Bounds on the charge gap of cytosine in the Hubbard model

The molecule is C₄H₅N₃O, with the SMILES NC1=NC(=O)NC=C1. Its eight heavy atoms, numbered in that order, have one π orbital each, and the eight bonds are 1–2–3–4–5, 6–7–8, 2–8 and 4–6. The Hamiltonian is H = −t Σ hᵢⱼ + Σ εᵢnᵢ + U Σ nᵢ↑nᵢ↓, where hᵢⱼ = Σσ (c†ᵢσ cⱼσ + h.c.) hops along a bond. Here t = 1 and U = 4, so energies are in units of t. The site energy εᵢ is −3.5 on nitrogens 1 and 6, −0.5 on nitrogen 3, −1 on oxygen 5, and 0 elsewhere.

E(N) is the lowest energy of this finite lattice model with N π electrons and any spin. We bound Δ = E(11) + E(9) − 2E(10), the model's ionization energy less its electron affinity.

Bounds are rounded outwards (lower ones down, upper ones up). Differences and percentages come from the printed numbers.

The Hückel levels are −4.0636, −3.8041, −1.8434, −1.4079, −0.8067, 0.5313, 1.0842 and 1.8102, so 10 free electrons close a shell below a gap of 1.3380. Atom by atom, the frontier orbitals are (0.02, −0.05, −0.52, −0.11, 0.55, −0.12, 0.42, 0.46) at −0.8067 and (0.14, −0.57, 0.27, 0.30, −0.19, −0.23, 0.63, −0.10) at 0.5313.

energy | N = 9 | N = 10 | N = 11 | second difference
free electrons | −23.0447 | −23.8514 | −23.3201 | 1.3380
least interaction energy | 4 | 8 | 12 | 0
best determinant found (upper bounds) | −12.299 | −10.736 | −7.882 | 1.291
Lanczos vector (upper bounds) | −13.202 | −11.550 | −8.587 | 1.311

The Lanczos vectors have spins 1/2, 0 and 1/2. To prove Δ > 0, lower bounds on E(9) and E(11) must add up to more than 2×(−11.550) = −23.100. For each N we minimize ⟨H⟩ over moments for which ⟨A†B⟩ is a positive semidefinite matrix and ⟨A†(Σnᵢ − N)⟩ = 0, and verify the dual solution in interval arithmetic. For N = 9 and 11 every multiplet has a member with total Sᶻ = ½, so that is fixed too. Rung 0 draws A and B from 1, cᵢσ, nᵢ, nᵢ↑nᵢ↓, cᵢ↑cᵢ↓ and the spins Sᵢ, and each later rung adds a family, all together with adjoints, spin-rotated images and i ↔ j.

rung | added | most moments | seconds | E(9) ≥ | E(10) ≥ | E(11) ≥ | Δ ≥ | Δ ≤
0 | – | 388 | 0.3 | −17.344 | −15.369 | −11.265 | −5.509 | 8.949
1 | nᵢ↓cᵢ↑ on the 8 atoms | 556 | 0.5 | −13.792 | −12.101 | −9.131 | 0.177 | 2.413
2 | Sᶻᵢcⱼ↑ + S⁻ᵢcⱼ↓ on the 8 bonds | 1174 | 3.2 | −13.435 | −11.742 | −8.775 | 0.890 | 1.695
3 | Sᶻᵢcₖ↑ + S⁻ᵢcₖ↓ on the 10 pairs i, k two bonds apart | 2543 | 27 | −13.350 | −11.652 | −8.720 | 1.030 | 1.515
4 | nᵢcⱼ↑ on the 8 bonds | 3827 | 74 | −13.313 | −11.632 | −8.672 | 1.115 | 1.475
5 | c†ᵢσ cⱼσ′ and cᵢσ cⱼσ′ on the 8 bonds | 4461 | 115 | −13.311 | −11.629 | −8.669 | 1.120 | 1.469

Rung 1 is the first to prove Δ > 0. By the last, 10 electrons are favoured over both 9 and 11 for every chemical potential between −11.550 + 13.311 = 1.761 and −8.669 + 11.550 = 2.881. The last brackets on the three energies are 0.109, 0.079 and 0.082 wide, which makes that on Δ 0.349 wide, or 27% of the trial states' |Δ|.

Rung 3 gives these bounds when it is told less about the sector.

rung 3 with | E(9) ≥ | E(10) ≥ | E(11) ≥ | Δ ≥ | Δ ≤
no condition on Sᶻ | −13.372 | −11.652 | −8.766 | 0.962 | 1.515
only ⟨Σnᵢ⟩ = N | −13.372 | −11.652 | −8.767 | 0.961 | 1.515

These are some of the last rung's uncertified moments, with the trial states' in brackets.

moment | N = 9 | N = 10 | N = 11
⟨n₁⟩ | 1.799 (1.792) | 1.910 (1.908) | 1.941 (1.939)
⟨n₂⟩ | 0.870 (0.858) | 0.993 (0.987) | 1.117 (1.111)
⟨n₃⟩ | 1.016 (1.021) | 1.090 (1.087) | 1.302 (1.325)
⟨n₄⟩ | 0.883 (0.880) | 0.975 (0.971) | 1.091 (1.079)
⟨n₅⟩ | 1.031 (1.029) | 1.172 (1.176) | 1.481 (1.487)
⟨n₆⟩ | 1.571 (1.592) | 1.816 (1.828) | 1.869 (1.876)
⟨n₇⟩ | 0.873 (0.869) | 1.014 (1.011) | 1.095 (1.085)
Σ⟨nᵢ↑nᵢ↓⟩ | 1.942 (1.980) | 2.562 (2.582) | 3.360 (3.385)